H₄³⁺ as a trapezoid, lowest π state: a lower bound from the local energy, built term by term

An electron moves around these fixed nuclei, with positions (x, y, z) in bohr:
  1: charge 1 at (−1.57, 1.8, 0)
  2: charge 1 at (−1.57, −1.8, 0)
  3: charge 1 at (1.56, 3.6, 0)
  4: charge 1 at (1.56, −3.6, 0)
E is the lowest level that is odd in z. In atomic units, without the constant repulsion between the nuclei, H = −∇²/2 + V, where V is the sum over the nuclei of −(charge)/(distance from the nucleus). The lowest such state is χ = z times a positive function, as it has no nodes beyond those that its symmetry forces. Since ∇²χ = 0, ∇²(χf) = χΔf, where Δf = ∇²f + 2∇χ·∇f/χ.
A variational calculation with many Gaussians gives E ≈ −0.7655 (computed). The task is to prove a lower bound without a basis set.

Terms that are alike share a coefficient, and are written as sums:
  Σ is over all the nuclei
  Σ_A is over nuclei 1 and 2
  Σ_B is over nuclei 3 and 4
  Σ_K is over the pair (1, 2), 3.6 apart
  Σ_L is over the pairs (1, 3) and (2, 4), 3.6 apart
  Σ_M is over the pair (3, 4), 7.2 apart
Inside a sum, a is the electron's distance from the first nucleus and b from the second. So |∇a| = 1 and Δa = 4/a, and c = ∇a·∇b is the cosine of the angle between the directions to the two nuclei. Also r² = x² + y² + z².

The local energy of φ = χ exp(−S) is
  W = Hφ/φ = V + ΔS/2 − |∇S|²/2.
For any state ψ of this symmetry, integration by parts gives ⟨ψ|H − W|ψ⟩ = ∫|∇ψ − ψ∇φ/φ|²/2 ≥ 0, so E ≥ inf W (Barta's inequality). Here S must be finite inside the region. It may have cusps, but no kink across a surface, which would add a delta function to W. W is concave in the coefficients of S, so optimizing them is a convex problem with one constraint for each configuration, and only a few constraints are active. Adding a multiple of f to S changes W at the rate Δf/2 − ∇S·∇f. It can raise the best bound by at most its coefficient times the sum of these rates, weighted by the active constraints' Lagrange multipliers. Limits are for ε → 0⁺. Where W diverges, the constraint is that its leading coefficient is not negative, and the rates are those of that coefficient. The rates use the printed coefficients. Multipliers and optimized values are only computed. The multipliers add up to 1, apart from those where W diverges, and negligible ones are left out. “Proved” means that W ≥ the bound was verified for all configurations by interval arithmetic on boxes, with 1/r as a coordinate far away, and with each pole bounded through its coefficient. Proved bounds are rounded down, and the gaps and their percentages come from the bounds and E as printed.

Start with S = α Σ_A(a) + β Σ_B(a), a product of orbitals on all the nuclei. W's poles at the nuclei must not be negative, so α ≥ 1/2 and β ≥ 1/2. But far away all the ∇a are parallel, so |∇S|² tends to at least 4, and the best bound is only −2. S needs each cusp only near its own nucleus.

Each new term comes from a scan of simple ones, with additive constants sized from the variational calculation. Every candidate in turn is added, with all the coefficients roughly optimized, and one is picked by how close its bound comes to the computed E, with a penalty for a long formula. The other candidates shown are sampled afterwards, favouring those that gain, but leaving out any that beat it or nearly tie. Pairs of the candidates shown are tried too, though some may be skipped. A pair is kept only if it looks clearly better than those tried that include the term picked and have no tiny coefficient. The search also tries dropping a term that it added earlier, or changing any additive constant in it. These tries are reported only when they are adopted.

Round 1. About 170 candidates are tried for a term γf, including these:
  f = ln(Σ(1/(30 + a²))), for which, with m for the sum, ∇m = Σ((−2a/(30 + a²)²)∇a), Δm = Σ(8a²/(30 + a²)³ − 10/(30 + a²)²) and Δf = Δm/m − |∇m|²/m².
  f = ln(Σ(1/(20 + a²))), for which, with m for the sum, ∇m = Σ((−2a/(20 + a²)²)∇a), Δm = Σ(8a²/(20 + a²)³ − 10/(20 + a²)²) and Δf = Δm/m − |∇m|²/m².
  f = Σ_A(√(20 + a²)), Δf = Σ_A(5/√(20 + a²) − a²/((20 + a²)√(20 + a²))).
  f = ln(1.5 Σ_A(exp(−0.4a)) + Σ_B(exp(−0.4a))).
  f = y²/(20 + r²), Δf = 2/(20 + r²) − 18y²/(20 + r²)² + 8r²y²/(20 + r²)³.
  f = Σ_K((a − b)⁴), Δf = Σ_K(16(a − b)³/a − 16(a − b)³/b + 24(1 − c)(a − b)²).
With all the coefficients optimized again:
  f | best γ | bound
  ln(Σ(1/(30 + a²))) | no gain (meaning under about 1% of what is left to gain)
  ln(Σ(1/(20 + a²))) | no gain
  Σ_A(√(20 + a²)) | −0.66 | −1.264
  ln(1.5 Σ_A(exp(−0.4a)) + Σ_B(exp(−0.4a))) | −1.7 | −0.781
  y²/(20 + r²) | no gain
  Σ_K((a − b)⁴) | −0.0023 | −1.274
Keep ln(1.5 Σ_A(exp(−0.4a)) + Σ_B(exp(−0.4a))), so that S = α Σ_A(a) + β Σ_B(a) + γ ln(1.5 Σ_A(exp(−0.4a)) + Σ_B(exp(−0.4a))).
With γ = −1.7, β = 0.085 and α = 0.09, E ≥ −0.7814 is proved, which leaves a gap of 0.016 to the computed E.
At the optimum, the active constraints are:
  (1) (−0.5, 0, 2.4), 3.2 from nuclei 1 and 2: multiplier 0.6
  (2) (−1.6, 3.9, 0), 2.1 from nucleus 1: multiplier 0.4

Round 2. About 160 candidates are tried for a term δf, including these:
  f = Σ_A(a²/(10 + a)), Δf = Σ_A(10/(10 + a) − 8a/(10 + a)² + 2a²/(10 + a)³).
  f = y²/(2 + r²)², Δf = 2/(2 + r²)² − 36y²/(2 + r²)³ + 24r²y²/(2 + r²)⁴.
  f = Σ_K(ab/(a + b)), Δf = Σ_K(4a/(b(a + b)) + 4b/(a(a + b)) + 2c/(a + b) − 2a(3 + c)/(a + b)² − 2b(3 + c)/(a + b)² + 4ab(1 + c)/(a + b)³).
  f = Σ_A(√(20 + a²)).
The rates are left out, because not all their weighted sums are reliable.
With all the coefficients optimized again:
  f | best δ | bound
  Σ_A(a²/(10 + a)) | 0.13 | −0.7751
  y²/(2 + r²)² | 0.051 | −0.7806
  Σ_K(ab/(a + b)) | no gain
  Σ_A(√(20 + a²)) | 0.11 | −0.7735
Keep Σ_A(√(20 + a²)), so that S = α Σ_A(a) + β Σ_B(a) + γ ln(1.5 Σ_A(exp(−0.4a)) + Σ_B(exp(−0.4a))) + δ Σ_A(√(20 + a²)).
With δ = 0.11, γ = −1.85, β = 0.08 and α = 0.0033, E ≥ −0.7737 is proved, which leaves a gap of 0.0082.
At the optimum, the active constraints are:
  (1) (−0.61, 0, 1.85), 2.8 from nuclei 1 and 2: multiplier 0.62
  (2) (1.3, 6, 0), 2.4 from nucleus 3: multiplier 0.23
  (3) (−1.5, 4.3, 0), 2.5 from nucleus 1: multiplier 0.15

Round 3. About 150 candidates are tried for a term ηf, including these:
  f = Σ_M(ln(a + b)), Δf = Σ_M(4/(a(a + b)) + 4/(b(a + b)) − 2(1 + c)/(a + b)²).
  f = z²/√(10 + r²), Δf = −9z²/((10 + r²)√(10 + r²)) + 3r²z²/((10 + r²)²√(10 + r²)) + 6/√(10 + r²).
  f = z²/√(20 + r²), Δf = −9z²/((20 + r²)√(20 + r²)) + 3r²z²/((20 + r²)²√(20 + r²)) + 6/√(20 + r²).
  f = Σ_B(1/(2 + a²)), Δf = Σ_B(8a²/(2 + a²)³ − 10/(2 + a²)²).
  f = ln(Σ(exp(−a))), for which, with m for the sum, ∇m = Σ((−exp(−a))∇a), Δm = Σ((1 − 4/a) exp(−a)) and Δf = Δm/m − |∇m|²/m².
With all the coefficients optimized again:
  f | rates at (1), (2), (3) | weighted sum | best η | bound
  Σ_M(ln(a + b)) | 0.041, −0.095, −0.053 | −0.0044 | −0.069 | −0.7733
  z²/√(10 + r²) | 0.012, 0.43, 0.54 | 0.19 | 0.0030 | −0.7731
  z²/√(20 + r²) | 0.069, 0.39, 0.47 | 0.20 | 0.0039 | −0.7729
  Σ_B(1/(2 + a²)) | 0.0019, 0.047, 0.012 | 0.014 | 0.18 | −0.7719
  ln(Σ(exp(−a))) | −0.019, 0.21, 0.14 | 0.058 | 0.027 | −0.7727
Keep Σ_B(1/(2 + a²)), so that S = α Σ_A(a) + β Σ_B(a) + γ ln(1.5 Σ_A(exp(−0.4a)) + Σ_B(exp(−0.4a))) + δ Σ_A(√(20 + a²)) + η Σ_B(1/(2 + a²)).
With η = 0.18, δ = 0.12, γ = −1.87, β = 0.08 and α = −0.0035, E ≥ −0.7722 is proved, which leaves a gap of 0.0067.
At the optimum, the active constraints are:
  (1) (0.1, 0, 3.4), 4.2 from nuclei 1 and 2: multiplier 0.38
  (2) (−1.6, 4.3, 0), 2.5 from nucleus 1: multiplier 0.35
  (3) (−0.8, 0, 1), 2.2 from nuclei 1 and 2: multiplier 0.25
  (4) (1.5, 4.4, 0), 0.80 from nucleus 3: multiplier 0.02

Round 4. About 140 candidates are tried for a term ζf, including these:
  f = ln(Σ(exp(−a))).
  f = x/√(2 + r²), Δf = 3r²x/((2 + r²)²√(2 + r²)) − 7x/((2 + r²)√(2 + r²)).
  f = (x³ − 3xy²)/(20 + r²)², Δf = −44x³/(20 + r²)³ + 132xy²/(20 + r²)³ + 24r²x³/(20 + r²)⁴ − 72r²xy²/(20 + r²)⁴.
  f = ln(0.7 Σ_A(exp(−0.5a)) + Σ_B(exp(−0.5a))).
  f = ln(0.5 Σ_A(exp(−a)) + Σ_B(exp(−a))).
One more from the sample is left out, because its weighted sum of rates is unreliable.
With all the coefficients optimized again:
  f | rates at (1), (2), (3), (4) | weighted sum | best ζ | bound
  ln(Σ(exp(−a))) | 0.38, 0.15, −0.31, −1.5 | 0.089 | 0.026 | −0.7705
  x/√(2 + r²) | −0.042, 0.039, 0.25, −0.019 | 0.060 | 0.0061 | −0.7716
  (x³ − 3xy²)/(20 + r²)² | −0.0000050, −0.029, 0.00070, 0.026 | −0.0095 | −0.063 | −0.7715
  ln(0.7 Σ_A(exp(−0.5a)) + Σ_B(exp(−0.5a))) | 0.14, 0.052, −0.20, −0.62 | 0.009 | 0.15 | −0.7716
  ln(0.5 Σ_A(exp(−a)) + Σ_B(exp(−a))) | 0.39, 0.15, −0.26, −1.5 | 0.11 | 0.035 | −0.7700
Keep ln(0.5 Σ_A(exp(−a)) + Σ_B(exp(−a))), so that S = α Σ_A(a) + β Σ_B(a) + γ ln(1.5 Σ_A(exp(−0.4a)) + Σ_B(exp(−0.4a))) + δ Σ_A(√(20 + a²)) + η Σ_B(1/(2 + a²)) + ζ ln(0.5 Σ_A(exp(−a)) + Σ_B(exp(−a))).
With ζ = 0.035, η = 0.17, δ = 0.115, γ = −2.02, β = 0.076 and α = −0.0108, E ≥ −0.7702 is proved, which leaves a gap of 0.0047.
At the optimum, the active constraints are:
  (1) (−0.9, 0.8, 1.7), 2.1 from nucleus 1: multiplier 0.49
  (2) (0.3, 1.9, 3.4), 3.9 from nucleus 1: multiplier 0.29
  (3) (−0.5, 5.6, 0), 2.9 from nucleus 3: multiplier 0.19
  (4) (1.1, 4.3, 0), 0.84 from nucleus 3: multiplier 0.03

Round 5. About 130 candidates are tried for a term κf, including these:
  f = x/(20 + r²)², Δf = 24r²x/(20 + r²)⁴ − 28x/(20 + r²)³.
  f = Σ_L(1/(a² + b²)), Δf = Σ_L(−20/(a² + b²)² + 8a²/(a² + b²)³ + 8b²/(a² + b²)³ + 16abc/(a² + b²)³).
  f = Σ_K(1/(20 + ab)), Δf = Σ_K(−4a/(b(20 + ab)²) − 4b/(a(20 + ab)²) − 2c/(20 + ab)² + 2a²/(20 + ab)³ + 2b²/(20 + ab)³ + 4abc/(20 + ab)³).
  f = Σ_K(ln(20 + (a − b)²)), Δf = Σ_K(8(a − b)/(a(20 + (a − b)²)) − 8(a − b)/(b(20 + (a − b)²)) + 4(1 − c)/(20 + (a − b)²) + 8(a − b)²(c − 1)/(20 + (a − b)²)²).
  f = x²/√(20 + r²), Δf = −9x²/((20 + r²)√(20 + r²)) + 3r²x²/((20 + r²)²√(20 + r²)) + 2/√(20 + r²).
With all the coefficients optimized again:
  f | rates at (1), (2), (3), (4) | weighted sum | best κ | bound
  x/(20 + r²)² | 0.00045, −0.00011, 0.000010, 0.00011 | 0.00019 | 3.9 | −0.7694
  Σ_L(1/(a² + b²)) | −0.00086, 0.0094, 0.014, 0.00056 | 0.0050 | 0.044 | −0.7698
  Σ_K(1/(20 + ab)) | −0.00228, 0.00232, 0.00273, 0.00172 | 0.00013 | no gain
  Σ_K(ln(20 + (a − b)²)) | 0.052, 0.011, −0.062, −0.089 | 0.014 | 0.019 | −0.7699
  x²/√(20 + r²) | 0.19, 0.15, 0.12, 0.16 | 0.16 | 0.0080 | −0.7690
Keep x²/√(20 + r²), so that S = α Σ_A(a) + β Σ_B(a) + γ ln(1.5 Σ_A(exp(−0.4a)) + Σ_B(exp(−0.4a))) + δ Σ_A(√(20 + a²)) + η Σ_B(1/(2 + a²)) + ζ ln(0.5 Σ_A(exp(−a)) + Σ_B(exp(−a))) + κx²/√(20 + r²).
With κ = 0.008, ζ = 0.026, η = 0.15, δ = 0.117, γ = −1.97, β = 0.0735 and α = −0.0063, E ≥ −0.7692 is proved, which leaves a gap of 0.0037.

So far, S = −0.0063 Σ_A(a) + 0.0735 Σ_B(a) − 1.97 ln(1.5 Σ_A(exp(−0.4a)) + Σ_B(exp(−0.4a))) + 0.117 Σ_A(√(20 + a²)) + 0.15 Σ_B(1/(2 + a²)) + 0.026 ln(0.5 Σ_A(exp(−a)) + Σ_B(exp(−a))) + 0.008x²/√(20 + r²)
gives E ≥ −0.7692. The gap is 0.48% of the binding energy, −E.

The search went further. Those steps are left out, as each gained little or was not proved, but they did lead to a better bound. The best one proved is E ≥ −0.7683, which leaves a gap of 0.0028, and comes from
  S = −0.009 Σ_A(a) + 0.0795 Σ_B(a) − 2 ln(1.5 Σ_A(exp(−0.4a)) + Σ_B(exp(−0.4a))) + 0.116 Σ_A(√(20 + a²)) + 0.14 Σ_B(1/(2 + a²)) + 0.03 ln(0.5 Σ_A(exp(−a)) + Σ_B(exp(−a))) + 0.006x²/√(20 + r²) + 0.7 Σ_B(1/(10 + a²)) − 0.000005 Σ_M((a − b)⁴).